15 free fermions in a floor plan of eleven rectangles

· · A · ·
B · C D E
F G H I J
K · · · ·

The lettered columns are 3, 3, 1, 2 and 2 wide, and the rows, from the top, 2, 2, 2 and 1 high. Spinless fermions fill the lowest 15 levels λₙ of the continuum −∇² in their union, which has hard walls. Bound each level and the total energy. What would spin change?

Bounds are rounded outwards (lower ones down, upper ones up). Gaps and percentages come from the printed bounds.

With area 43, the Li–Yau bound on the sum is 2π×15²/43 ≥ 32.87. Cutting the region into rectangles, and freeing each side that isn't entirely wall, lowers every level. A rectangle's levels are π² times the sum of (half-waves/length)² along x and y:

piece | size | hard on | levels/π²
A | 1×2 | left, right, top | too high: 1 + (1/4)² = 17/16
BFK | 3×5 | left, bottom, top | (1/6)² + (1/5)² = 61/900; (1/6)² + (2/5)² = 169/900; (1/2)² + (1/5)² = 29/100; (1/6)² + (3/5)² = 349/900; (1/2)² + (2/5)² = 41/100; too high: (1/2)² + (3/5)² = 61/100
C | 1×2 | left | (1/2)² + 0 = 1/4; (1/2)² + (1/2)² = 1/2; too high: (1/2)² + 1 = 5/4
DEIJ | 4×4 | right, bottom, top | (1/8)² + (1/4)² = 5/64; (3/8)² + (1/4)² = 13/64; (1/8)² + (1/2)² = 17/64; (3/8)² + (1/2)² = 25/64; (5/8)² + (1/4)² = 29/64; too high: (1/8)² + (3/4)² = 37/64
G | 3×2 | bottom, top | 0 + (1/2)² = 1/4; (1/3)² + (1/2)² = 13/36; too high: (2/3)² + (1/2)² = 25/36
H | 1×2 | bottom | 0 + (1/4)² = 1/16; too high: 0 + (3/4)² = 9/16

Hard partitions raise every level:

piece | size | levels/π²
A | 1×2 | too high: 1 + (1/2)² = 5/4
BFK | 3×5 | (1/3)² + (1/5)² = 34/225; (1/3)² + (2/5)² = 61/225; (1/3)² + (3/5)² = 106/225; (2/3)² + (1/5)² = 109/225; (2/3)² + (2/5)² = 136/225; too high: (1/3)² + (4/5)² = 169/225
CDEHIJ | 5×4 | (1/5)² + (1/4)² = 41/400; (2/5)² + (1/4)² = 89/400; (1/5)² + (1/2)² = 29/100; (2/5)² + (1/2)² = 41/100; (3/5)² + (1/4)² = 169/400; (1/5)² + (3/4)² = 241/400; (3/5)² + (1/2)² = 61/100; (4/5)² + (1/4)² = 281/400; too high: (2/5)² + (3/4)² = 289/400
G | 3×2 | (1/3)² + (1/2)² = 13/36; (2/3)² + (1/2)² = 25/36; too high: (1/3)² + 1 = 10/9

Crouzeix–Raviart levels μₙ on triangles of diameter at most h give 1/λₙ ≤ 1/μₙ + (0.1893h)² (Liu). This proves λ₁₇ ≥ 7.13, which lets the Lehmann–Goerisch method turn 16 piecewise polynomial Ritz functions into lower bounds. Level by level, there are four lower bounds and two upper ones:

n | ≥ cut | ≥ enclosing 11×7 box | ≥ Liu | ≥ Lehmann | ≤ Ritz | ≤ partitioned
1 | 0.616 | 0.282 | 0.974 | 0.9803 | 0.9804 | 1.012
2 | 0.668 | 0.527 | 1.277 | 1.2920 | 1.2921 | 1.492
3 | 0.771 | 0.887 | 1.995 | 2.0184 | 2.0185 | 2.196
4 | 1.853 | 0.935 | 2.505 | 2.5323 | 2.5324 | 2.676
5 | 2.004 | 1.131 | 2.702 | 2.7299 | 2.7300 | 2.863
6 | 2.467 | 1.506 | 2.903 | 2.9353 | 2.9354 | 3.565
7 | 2.467 | 1.539 | 3.366 | 3.4188 | 3.4189 | 4.047
8 | 2.621 | 1.894 | 3.954 | 4.0201 | 4.0202 | 4.170
9 | 2.862 | 2.110 | 4.037 | 4.1006 | 4.1007 | 4.650
10 | 3.564 | 2.139 | 4.536 | 4.6115 | 4.6117 | 4.782
11 | 3.827 | 2.240 | 4.917 | 4.9981 | 4.9983 | 5.947
12 | 3.855 | 2.546 | 5.523 | 5.6369 | 5.6374 | 5.966
13 | 4.046 | 2.844 | 5.761 | 5.8792 | 5.8806 | 6.021
14 | 4.472 | 3.117 | 5.902 | 6.0285 | 6.0293 | 6.854
15 | 4.934 | 3.137 | 6.404 | 6.5456 | 6.5493 | 6.934

Below, bracketing sums the cut and partitioned columns, and the finer Liu row and the last row sum theirs. The other rows are separate runs. Rows with a polynomial degree use Lehmann–Goerisch and Ritz, on meshes that are plain or graded towards the re-entrant corners. Liu's totals are compared with the last upper bound.

method | size | total ≥ | total ≤ | gap/upper | time
bracketing | 6 and 4 pieces | 41.0 | 63.2 | 35% | –
Liu, h = 1.0 | 288 edges | 45.90 | – | 20% | 30 ms
Liu, h = 0.25 | 4896 edges | 56.75 | – | 1.7% | 0.6 s
degree 2 | 81 functions | no bound, as Ritz value 16 is 8.275 | 63.78 | – | 7 ms
degree 3 | 199 functions | 51.0 | 58.3 | 13% | 30 ms
degree 3, graded | 607 functions | 53.5 | 58.1 | 7.9% | 60 ms
degree 5, graded | 2911 functions | 57.7275 | 57.7352 | 0.013% | 0.2 s

With spin ½, the 15 particles can share orbitals.

up, down | lower | upper | share of the polarized energy
14, 1 | 52.162 | 52.167 | 90%
13, 2 | 47.425 | 47.430 | 82%
12, 3 | 43.564 | 43.567 | 75%
11, 4 | 40.460 | 40.462 | 70%
10, 5 | 38.192 | 38.194 | 66%
9, 6 | 36.515 | 36.518 | 63%
8, 7 | 35.834 | 35.836 | 62%